Second-order bounds on the π population of S8 in 4-thiouracil

4-Thiouracil, C₄H₄N₂OS, is the planar ring NH–C(O)–NH–C(S)–CH–CH, numbered 1 to 6 in that order, with O7 on C2 and S8 on C4. The ring atoms lie on a circle in the yz plane, with z pointing from its centre to N1 and numbers increasing from +z towards +y, and outside bonds are radial. It has N1–C2 = 1.39, C2–N3 = 1.39, N3–C4 = 1.38, C4–C5 = 1.45, C5–C6 = 1.36, C6–N1 = 1.37, C2–O7 = 1.22, C4–S8 = 1.66, N–H = 1.01 and C–H = 1.09 Å. Ĥ is the Coulomb Hamiltonian of 10 π electrons (56 more are frozen) in 8 orbitals: π₁² π₂² π₃² π₄² π₅² of Hartree–Fock (RHF) in cc-pVDZ, and the 3 virtual π combinations closest to the STO-3G space. Its rounded integrals define a finite-basis problem, not the continuum one. Energies are in Eh, with totals counted from E(RHF) = −735.142 Eh. The Fock levels are π₁ −0.666 (28% on C2), π₂ −0.538 (37% each on N1 and N3), π₃ −0.516 (40% on O7), π₄ −0.391, π₅ −0.322 (58% on S8), π₆ 0.137 (35% on C4), π₇ 0.228 (44% on C2) and π₈ 0.359 (23% on C5). Percentages are uncertified weights of orbitals on atoms and, below, of vectors in excitations i → a of the RHF determinant (only the largest are listed).

ψ is the lowest of 1176 ¹A′ states (in Cs), and A is the π population of S8, the number of electrons in its atomic orbital. Operators are projected on these states. Atomic orbitals are the valence STO-3G functions, projected on the active orbitals and Löwdin-orthogonalized. Enclose ⟨A⟩ in ψ with a width quadratic in the error of the trial states φ: configuration interaction truncated by excitation rank. A sharp floor under the second level may be used. Bounds are rounded outwards. Widths are taken from the printed bounds; other table entries, intermediate steps and diagnostics use unrounded values.

As exceptions, shares of the width and ratios quoted in the text come from the printed numbers. The bound s on the sine of φ's angle to ψ is rounded up.

The one-electron matrix of A has the rounded eigenvalues 0 (×7), 1. Filling the unrounded ones from either end with 5 pairs gives A₋ = 0 ≤ A ≤ A₊ = 2. The second ¹A′ level (79% π₅ → π₆), rounded down, is β = 0.190. A verified Cholesky factorization of Ĥ − β plus a rank-one term proves that only ψ lies below it (this step needs the whole matrix, and is not timed below). Let E and a be the means in φ, r = (Ĥ − E)φ, σ = ‖r‖ and f = (A − a)φ. By Temple and Eckart, the sine of φ's angle to ψ is at most s = σ/√(σ² + (β − E)²).

For x ⊥ φ, subtracting [Ĥ, |x⟩⟨φ| − |φ⟩⟨x|] from A leaves ⟨A⟩ unchanged since ψ is an eigenstate (the hypervirial theorem). In φ, the mean becomes a′ = a − 2⟨r, x⟩ and the spread ρ = ‖f − Kx‖, where K is Ĥ − E projected off φ. Splitting ψ along and across φ then puts ⟨A⟩ between a′ ∓ 2sρ + s²(A∓ − a′ ∓ 2σ‖x‖), and solving Kx ≈ f removes the term linear in s.

CISDTQ has E = −0.0595 and σ = 0.009362, so s = 0.009362/√(0.009362² + 0.2495²) ≈ 0.0375. It has a = 1.46326, ‖f‖ = 0.5524 and ⟨r, f⟩ = 3.62×10⁻⁶. On f, K has mean 0.31339 and root mean square 0.33457, so the best multiple is x = (0.31339/0.33457²) f = 2.80 f, with ρ = 0.5524×√(1 − (0.31339/0.33457)²) ≈ 0.193. With x minimizing ρ among m vectors f, Kf, …:
m | ms | ρ | ‖x‖ | a′ | 2sρ | lower | upper
0 | – | 0.552 | 0 | 1.46326 | 0.0414 | 1.419 | 1.506
1 | 7 | 0.193 | 1.55 | 1.46324 | 0.0145 | 1.446 | 1.479
2 | 18 | 0.0973 | 1.82 | 1.46299 | 0.00729 | 1.453 | 1.472
4 | 31 | 0.0327 | 1.94 | 1.46315 | 0.00246 | 1.4585 | 1.4665
8 | 48 | 0.00404 | 1.96 | 1.46314 | 0.000303 | 1.4607 | 1.4643
16 | 74 | 5.79×10⁻⁵ | 1.96 | 1.46314 | 4.34×10⁻⁶ | 1.4610 | 1.4640

At m = 16 the bounds are 1.46314 − 4.34×10⁻⁶ − 0.00141×(1.463 + 0.037) and 1.46314 + 4.34×10⁻⁶ + 0.00141×(0.537 + 0.037). The two terms in ρ are then 0.29% of the width, against 95% at m = 0. The last x is 66% π₅ → π₆, 8.3% π₄ → π₆ and 4.3% π₅ → π₈, and its largest contributions to a′ − a are −5.0×10⁻⁵ (π₃² π₄² π₅² → π₆² π₇² π₈²), −4.0×10⁻⁵ (π₃² π₄² π₅ → π₆ π₇² π₈²) and 1.7×10⁻⁵ (π₃² π₄ π₅² → π₆ π₇² π₈²).

Diagonalization gives 1.4631, from which these errors are counted. Each row uses the first m within 15% of its best width (before clipping to A's range), and the last column divides its width by 0.0651, the distance from RHF's 1.5282 to the uncertified true 1.4631 (A₋ or A₊ marks a bound no better than that):
φ | dimension | σ | s | error of a | of the last a′ | width at m = 0 | m used | lower | upper | relative width
RHF | 1 | 0.231 | 0.773 | 0.065 | −0.016 | 2.0 | 1 | A₋ | A₊ | 31
CISD | 136 | 0.0684 | 0.268 | 0.0088 | 0.00026 | 0.75 | 8 | 1.33 | 1.53 | 3.1
CISDT | 466 | 0.0622 | 0.244 | 0.0061 | 0.00041 | 0.67 | 8 | 1.35 | 1.52 | 2.6
CISDTQ | 901 | 0.00936 | 0.0375 | 0.00012 | 4.0×10⁻⁶ | 0.087 | 16 | 1.4610 | 1.4640 | 0.046
CISDTQ5 | 1126 | 0.00725 | 0.0291 | 9.2×10⁻⁵ | 4.1×10⁻⁶ | 0.067 | 16 | 1.4618 | 1.4637 | 0.029

From CISD to CISDTQ5, s falls 9.2-fold, the plain width 11-fold and the corrected one 110-fold. The RHF value, 1.52821, is first excluded by CISDT, and CISDTQ5 proves that correlation in this space lowers ⟨A⟩ by 0.0645 to 0.0665. Of the uncertified shift, −0.0651, changes of occupation (chiefly π₃ −0.035, π₄ −0.036, π₅ −0.044, π₆ +0.061 and π₇ +0.049) supply −0.0180. The other −0.0471 is off-diagonal, A_pq times the density matrix, with its largest term from π₅–π₆ (2×0.332×(−0.0599) ≈ −0.040).